The vorticity at which a superconducting disc nucleates in a uniform field

The linearized Ginzburg–Landau operator H = (−i∇ − A)² acts on the continuum disc r < 1, with ∂ψ/∂r = −2ψ at r = 1. The field is B = 6, plus a line of 2/3 flux quanta at the centre, where ψ vanishes, so A_φ = (2/3)/r + 3r. Which angular factor e^(imφ) has the lowest level E, and what is E?

Bounds, including those on the potential, are rounded outwards (lower ones down, upper ones up). Gaps come from the printed numbers.

The enclosed flux is Φ = 2/3 + 3r² quanta, and sector m has the potential (m − Φ)²/r². Since 2/3 ≤ Φ ≤ 11/3, any m < 0 or m > 4 has a higher potential everywhere than the nearer of those two, and can't be lowest. Put x = r² and write the radial function as r^|m − 2/3| f(x). For f > 0 obeying the boundary conditions, a sector's lowest level lies within the range of Hf/f (Barta). When its numerator and denominator are expanded in x^j(1 − x)^(n − j), with n the larger degree, Hf/f is a weighted mean of the ratios of their coefficients. Numerical solutions suggest separating the sectors at 6.1.

The potential alone exceeds 7.9 for m = 0.

m = 1: Hf = [−12x f″ − 16f′ − (6 − 27x)f]/3, with f′(1) = −(7/6)f(1).
  f = 22 − 29x + 18x² − 6x³ + x⁴, f′ = −29 + 36x − 18x² + 4x³,
  Hf/f = (332 − 240x − 171x² + 314x³ − 168x⁴ + 27x⁵)/(66 − 87x + 54x² − 18x³ + 3x⁴).
The ratios are 332/66 ≈ 5.03, 1420/243 ≈ 5.84, 2189/366 ≈ 5.98, 1681/282 ≈ 5.96, 647/111 ≈ 5.83, 94/18 ≈ 5.22, all below 6.1.

m = 2: Hf = [−12x f″ − 28f′ − (24 − 27x)f]/3, with f′(1) = −(5/3)f(1).
  f = 44 − 67x + 47x² − 18x³ + 3x⁴, f′ = −67 + 94x − 54x² + 12x³,
  Hf/f = (820 − 964x − 129x² + 933x³ − 558x⁴ + 81x⁵)/(132 − 201x + 141x² − 54x³ + 9x⁴).
The ratios are 820/132 ≈ 6.21, 3136/459 ≈ 6.83, 4215/657 ≈ 6.42, 2962/483 ≈ 6.13, 1165/180 ≈ 6.47, 183/27 ≈ 6.78, all above 6.1.

m = 3: Hf = [−12x f″ − 40f′ − (42 − 27x)f]/3, with f′(1) = −(13/6)f(1).
  f = 37 − 56x + 32x² − 7x³, f′ = −56 + 64x − 21x²,
  Hf/f = (686 + 23x − 1512x² + 1158x³ − 189x⁴)/(111 − 168x + 96x² − 21x³).
The ratios are 686/111 ≈ 6.18, 2767/276 ≈ 10.03, 2673/258 ≈ 10.36, 947/111 ≈ 8.53, 166/18 ≈ 9.22, all above 6.1.

m = 4: Hf = [−12x f″ − 52f′ − (60 − 27x)f]/3, with f′(1) = −(8/3)f(1).
  f = 22 − 34x + 19x² − 4x³, f′ = −34 + 38x − 12x²,
  Hf/f = (448 + 202x − 1146x² + 753x³ − 108x⁴)/(66 − 102x + 57x² − 12x³).
The ratios are 448/66 ≈ 6.79, 1994/162 ≈ 12.31, 2148/147 ≈ 14.61, 859/60 ≈ 14.32, 149/9 ≈ 16.56, all above 6.1.

So the ground state has m = 1. Polynomials fitted to flatten Hf/f about the numerical energies, checked exactly, for it and for m = 2, which lies about 0.869 higher:
degree | E ≥ | E ≤ | m = 2 level ≥ | ≤ | E's gap/splitting | seconds
3 | 5.16 | 5.88 | 5.8 | 7.0 | 0.83 | 0.01
4 | 5.554 | 5.633 | 6.40 | 6.53 | 0.091 | 0.01
6 | 5.59935 | 5.59989 | 6.46853 | 6.46934 | 6.2e-4 | 0.02
8 | 5.5996225 | 5.5996243 | 6.4689362 | 6.4689389 | 2.1e-6 | 0.03

The candidate sectors' lowest levels are about 13.717 (m = 0), 5.600 (m = 1), 6.469 (m = 2), 9.116 (m = 3) and 13.757 (m = 4). The commutator bound H ≥ B would claim 6, which is false here: it omits a boundary term.

The lowest sector as B is scaled, with the flux line fixed:
factor | m | lower | upper
0.3 | 1 | 3.6934 | 3.6935
0.55 | 1 | 4.0078 | 4.0079
0.85 | 1 | 4.9412 | 4.9413
1 | 1 | 5.5996 | 5.5997
1.1 | 1 | 6.0965 | 6.0966